Delsarte–Yudin and Cohn–Woo three-point bounds for 58 particles on the sphere S⁵ with the logarithmic repulsion −ln r

N = 58 classical particles lie on the unit sphere in ℝ⁶, and r is the chord between two. The energy E sums −ln r over all 1653 pairs, and E₀ is its minimum.

Bounds are rounded outwards (lower ones down, upper ones up). The percentages that pairs and triples leave or close come from the printed bounds.

With t = x·y = 1 − r²/2, a pair has f(t) = −½ ln(2 − 2t). The zonal polynomials of S⁵ are P₁ = t, P₂ = (6t² − 1)/5, P₃ = (8t³ − 3t)/5, P₄ = (80t⁴ − 48t² + 3)/35, P₅ = (24t⁵ − 20t³ + 3t)/7, P₆ = (112t⁶ − 120t⁴ + 30t² − 1)/21, … By the addition theorem, each structure factor S_k = 1 + (1/29) Σ_pairs P_k(t) is a sum of squares. For h = Σ c_k P_k,
E = 1682 c₀ − 29 h(1) + Σ_pairs (f − h) + 29 Σ_(k≥1) c_k S_k,
so E₀ ≥ 1682 c₀ − 29 h(1) if h ≤ f and c₁, c₂, … ≥ 0.

Where should h touch f? The uniform moments are ⟨t^j⟩ = 0, 1/6, 0, 1/16, 0, 1/32, … If S₁ to S_m vanished, a particle's 57 partners would have Σ t^j = 58⟨t^j⟩ − 1 = −1, 26/3, −1, 21/8, −1, 13/16, … up to j = m. Rule m, the Gauss or Radau quadrature for these sums, puts w partners at each root t of a polynomial. As f's derivatives are nonnegative, its Hermite interpolant there is an h ≤ f. Each has c_k ≥ 0, and proves E₀ ≥ 29 Σ w f. The last column is the rule's own 1 + Σ w P_(m+1)(t), which no real configuration can make negative. All entries are calculated from the unrounded t and w.
m | polynomial | t (w) | f(t) | lower bound | S_(m+1)
1 | 57t + 1 | −0.018 (57) | −0.3553 | −587.3 | −10
2 | (t + 1)(168t − 23) | −1 (7.74), 0.137 (49.26) | −0.6931, −0.2730 | −545.6 | −11
3 | 153t² + 15t − 23 | −0.440 (26.2), 0.342 (30.8) | −0.5288, −0.1375 | −524.65 | −2.8
4 | (t + 1)(184t² − 16t − 23) | −1 (1.69), −0.313 (30.06), 0.400 (25.25) | −0.6931, −0.4826, −0.09141 | −521.65 | −1.8
5 | 248t³ + 120t² − 63t − 15 | −0.720 (6.81), −0.195 (28.33), 0.431 (21.86) | −0.6177, −0.4356, −0.06461 | −520.805 | 1.5
At m = 6, the rule has a root outside (−1, 1). Rule 5 has S₇ = 3.2, S₈ = 0.40, S₉ = −0.51, S₁₀ = 1.4, S₁₁ = 1.3. Imposing S_k ≥ 0 up to k = 20 gives −520.761.

For an explicit h of degree 5, round the nodes to −0.7, −0.7, −0.2, −0.2, 0.4, 0.4 (doubled where h is tangent). Calculated unrounded and shown to 6 decimals, f's divided differences are
order 0: −0.611888, −0.611888, −0.437734, −0.437734, −0.091161, −0.091161
order 1: 0.294118, 0.348307, 0.416667, 0.577623, 0.833333
order 2: 0.108378, 0.13672, 0.26826, 0.426184
order 3: 0.056684, 0.119582, 0.263207
order 4: 0.05718, 0.130569
order 5: 0.066717
h = −0.611888 + 0.294118(t + 0.7) + 0.108378(t + 0.7)² + 0.056684(t + 0.7)²(t + 0.2) + 0.05718(t + 0.7)²(t + 0.2)² + 0.066717(t + 0.7)²(t + 0.2)²(t − 0.4)
= −0.346747 + 0.498485t + 0.249122t² + 0.184293t³ + 0.150584t⁴ + 0.066717t⁵
= −0.295816 + 0.580105 P₁ + 0.282894 P₂ + 0.149932 P₃ + 0.06588 P₄ + 0.019459 P₅.
Here f − h = (t + 0.7)²(t + 0.2)²(t − 0.4)² f⁽⁶⁾(ξ)/720 ≥ 0, h(1) = 0.802454 and E₀ ≥ −520.84.

Could real particles follow rule 5? Call its shells A, B, C. The polynomials ℓ_a = Σ ℓ_ak P_k that are 1 on shell a and 0 on the others are 0.1368 − 0.3907 P₁ + 1.3787 P₂, 0.4371 − 0.8792 P₁ − 2.5353 P₂, 0.4261 + 1.2699 P₁ + 1.1567 P₂. Sums of their products would be uniform averages, so a pair in shell c, at t, would carry 58 Σ ℓ_ak ℓ_bk P_k(t)/n_k − ℓ_a(1)δ_bc − ℓ_b(1)δ_ac triangles with the other sides a and b, where n_k = 1, 6, 20 counts harmonics. The table uses the unrounded t and ℓ, and takes each triangle on one of its sides.
ab on c | Gram determinant | count
AA on A | −1.302 | 0.1
AB on A | −0.277 | −0.225
AC on A | 0.224 | 5.932
BB on A | 0.351 | 13.572
BC on A | 0.379 | 14.985
CC on A | −0.158 | 0.944
BB on B | 0.871 | 12.703
BC on B | 0.771 | 11.367
CC on B | 0.518 | 6.893
CC on C | 0.603 | 11.633
The count is negative for AB on A. The count is positive, although a negative determinant forbids the triangle, for AA on A and CC on A.

For three distinct particles x, y, z let u = x·y, v = x·z, p = y·z − uv and q = (1 − u²)(1 − v²). The zonal polynomials of the azimuths about x become Q₀ = 1, Q₁ = p, Q₂ = (5p² − q)/4, Q₃ = (7p³ − 3pq)/4, Q₄ = (21p⁴ − 14p²q + q²)/8, Q₅ = (33p⁵ − 30p³q + 5pq²)/8, … Averaged over triples, M_k[i, j] = 56⟨u^i v^j Q_k⟩ + ⟨u^(i+j) (1 − u²)^k⟩ is positive semidefinite, by the same addition theorem, and the Gram determinant requires q ≥ p². A semidefinite program adds this up to total degree D, and interval arithmetic verifies its bound.
D | moments | nearest shells t (w) with w > 0.06, uncertified | lower bound | seconds
10 | 66 | −0.75 (5.3), −0.36 (9.7), −0.14 (20.7), 0.43 (21.3), 0.49 (0.1) | −520.760 | 0.4
12 | 101 | …, −0.39 (7.4), −0.16 (22.4), 0.16 (0.9), 0.43 (20.2), 0.5 (0.9) | −520.745 | 0.98
14 | 146 | …, −0.55 (5), −0.28 (9), −0.13 (18.2), 0.35 (3.5), 0.45 (18.1) | −520.713 | 13
16 | 203 | …, −0.42 (6.7), −0.21 (13.8), −0.08 (9.9), 0.4 (11.6), 0.47 (9.8) | −520.683 | 33

The best of 1000 numerical descents has, numerically, 18 kinds of site, with t from −0.936 to 0.589. Its verified energy gives −520.683 ≤ E₀ ≤ −520.475. Random positions average −482.13, so the correlation energy (the amount that the upper bound saves) is 38.35. Pairs alone leave 0.75% of the correlation energy. Triples close 0.3% of that at D = 10, 5.6% at D = 12, 16.8% at D = 14 and 27.3% at D = 16, leaving 0.54%.

At D = 14 the gain over pairs (uncertified) falls to 90% without M₀, 31% without M₁, 25% without M₂, 42% without M₃ and 81% without M₅. It stays above 95% without any one of q ≥ p² and M₄. These tests don't cover the other constraints. At D = 16, S₁ to S₉ are 0, 0.00031, 0, 0.0023, 0.0010, 1.9, 2.5, 0.61, 0.16 in the relaxed optimum (where 0 means under 10⁻⁴) and 0, 0.00017, 0.00044, 0.0055, 0.095, 2.1, 1.9, 0.67, 0.50 in the trial. On the trial, the certificate's slack comes from penalized triangles (28%), M₄ (18%), M₃ (15%), M₅ (14%), M₂ (13%) and smaller terms (12%). No pair's slack can exceed the gap, so interval bounds on it show that a ground state has every r ≥ 0.2.